A particle in a polyomino of 16 squares with three partitions

A B C · ·
D E F G ·
H I J K L
M N O P ·

A to P are unit squares. Walls of zero thickness stand between A and D, between J and O and between N and O. Bound the lowest eigenvalue λ of the continuum −∇² in the lettered region, with ψ = 0 on its walls. Which shared edges matter most to the lower bound?

Bounds are rounded outwards (lower ones down, upper ones up). Gaps and losses come from the printed bounds.

Enlarging the region lowers λ, so the enclosing 5×4 box gives λ ≥ π²(1/25 + 1/16) ≥ 1.011. Rounding it into a disc of the same area 16 also lowers it (Faber–Krahn), so λ ≥ 2.4048²π/16 ≥ 1.135. Along a wall-to-wall chord of length ℓ, the kinetic energy is at least π²/ℓ² per unit probability. Summed over the axis-parallel chords through a point, 1/ℓ² is 1/25 + 1/16 = 41/400 in I; 1/16 + 1/16 = 1/8 in E; 1/25 + 1/9 = 34/225 in H, J and K; 1/16 + 1/9 = 25/144 in B, D, F and G; 1/9 + 1/9 = 2/9 in C; 1/16 + 1/4 = 5/16 in N; and no less in A, L, M, O and P. So λ ≥ 41π²/400 ≥ 1.011.

The inscribed 4×2 rectangle DEFGHIJK gives λ ≤ 5π²/16 ≤ 3.085. A better trial state mixes the normalized ground states of three rectangles, each extended by zero: u₁ on DEFGHIJK (4×2, level 3.085), u₂ on BCEFIJ (2×3, level 3.565) and u₃ on DEHIMN (2×3, level 3.565). Where they overlap, (∫uᵢuⱼ, ∫∇uᵢ·∇uⱼ) is (0.687, 1.18) for u₁u₂; (0.486, 0.834) for u₁u₃; (0.193, −0.458) for u₂u₃. These are rounded to the safe side, and ψ = 9u₁ + 10u₂ + 10u₃ has ∫ψ² ≥ 530.74 and ∫|∇ψ|² ≤ 1233.805, so λ ≤ 2.325.

Hersch's method gives each shared edge its own number p, and adds p∫ψ² over that edge to the energy on one side and −p∫ψ² on the other, which changes nothing in total. Each square then separates into intervals with these Robin coefficients at their ends (∞ at walls), and λ is at least the lowest square's level. The table gives each interval's two coefficients and its ground state, with rounded constants and coordinates measured within the square, and adds up the exact levels, each rounded down.

square | x ends: ground state | y ends: ground state | level ≥
A | (∞, −2.86): sinh(2.84x) | (∞, ∞): sin(πy) | −8.069 + 9.869 = 1.800
B | (2.86, 0.09): sin(1.24x + 0.41) | (−0.91, ∞): sin(0.515(1−y)) | 1.526 + 0.265 = 1.791
C | (−0.09, ∞): sin(1.51(1−x)) | (−1.16, ∞): sinh(0.704(1−y)) | 2.284 − 0.496 = 1.788
D | (∞, −1.21): sinh(0.811x) | (−0.01, ∞): sin(1.56(1−y)) | −0.658 + 2.447 = 1.789
E | (1.21, 0.1): cos(0.987x − 0.89) | (0.1, 0.91): cos(0.901y − 0.11) | 0.974 + 0.811 = 1.785
F | (−0.1, 1.25): cos(0.855x + 0.12) | (0.2, 1.16): cos(1.03y − 0.19) | 0.730 + 1.068 = 1.798
G | (−1.25, ∞): sinh(0.888(1−x)) | (0.06, ∞): sin(1.61(1−y)) | −0.789 + 2.585 = 1.796
H | (∞, −0.58): sin(1.08x) | (0.8, 0.01): cos(0.799y − 0.79) | 1.159 + 0.637 = 1.796
I | (0.58, 0.47): cos(0.981x − 0.53) | (1.5, −0.1): sin(0.914y + 0.55) | 0.962 + 0.836 = 1.798
J | (−0.47, 0.41): cosh(0.508(1−x) + 1.1) | (∞, −0.2): sin(1.43y) | −0.258 + 2.050 = 1.792
K | (−0.41, 2.86): sin(0.829(1−x) + 0.28) | (2.1, −0.06): sin(1.05y + 0.46) | 0.687 + 1.102 = 1.789
L | (−2.86, ∞): sinh(2.84(1−x)) | (∞, ∞): sin(πy) | −8.069 + 9.869 = 1.800
M | (∞, −0.55): sin(1.11x) | (∞, −0.8): sin(0.759y) | 1.234 + 0.576 = 1.810
N | (0.55, ∞): sin(1.86(1−x)) | (∞, −1.5): sinh(1.29y) | 3.454 − 1.659 = 1.795
O | (∞, −2.86): sinh(2.84x) | (∞, ∞): sin(πy) | −8.069 + 9.869 = 1.800
P | (2.86, ∞): sin(2.44(1−x)) | (∞, −2.1): sinh(2.03y) | 5.934 − 4.116 = 1.818

Hence λ ≥ 1.785, set by E. Subdividing tightens this. Each row below uses the optimal p on its grid for the lower bound, and Rayleigh–Ritz with piecewise biquadratic functions for the upper one. Graded parts grow as 1:3:5:… from both ends.

parts per side | numbers p | functions | lower | upper | gap/upper | time
1 | 20 | 41 | 1.794 | 2.033 | 12% | 6 ms
2 equal | 104 | 209 | 1.869 | 2.004 | 6.7% | 20 ms
4 equal | 464 | 929 | 1.921 | 1.990 | 3.5% | 40 ms
8 equal | 1952 | 3905 | 1.950 | 1.984 | 1.7% | 0.1 s
8 graded | 1952 | 3905 | 1.964 | 1.980 | 0.81% | 0.2 s
16 graded | 8000 | 16001 | 1.9740 | 1.9789 | 0.25% | 0.8 s

The certificate's 1.785 closes 77% of the gap between Faber–Krahn's 1.135 and the upper bound 1.9789.

The undivided squares give 1.794 with optimal p. Here one edge at a time is held at p = 0, a plain Neumann cut, and the others are re-optimized.

edge | size of its best p | λ ≥ | loss
D–E | 1.21 | 1.592 | 0.202
I–N | 1.50 | 1.600 | 0.194
C–F | 1.16 | 1.618 | 0.176
F–G | 1.25 | 1.620 | 0.174
B–E | 0.91 | 1.644 | 0.150
A–B | 2.86 | 1.702 | 0.092
K–L | 2.86 | 1.724 | 0.070
H–I | 0.58 | 1.725 | 0.069
K–P | 2.11 | 1.729 | 0.065
I–J | 0.47 | 1.737 | 0.057
H–M | 0.80 | 1.768 | 0.026
J–K | 0.41 | 1.778 | 0.016
F–J | 0.20 | 1.779 | 0.015
O–P | 2.86 | 1.780 | 0.014

No other edge costs more than the last row. The largest p, 2.86 at A–B (tied with two others), isn't the most needed: its two squares hold 4.1% of the best trial state, and those of D–E hold 28%.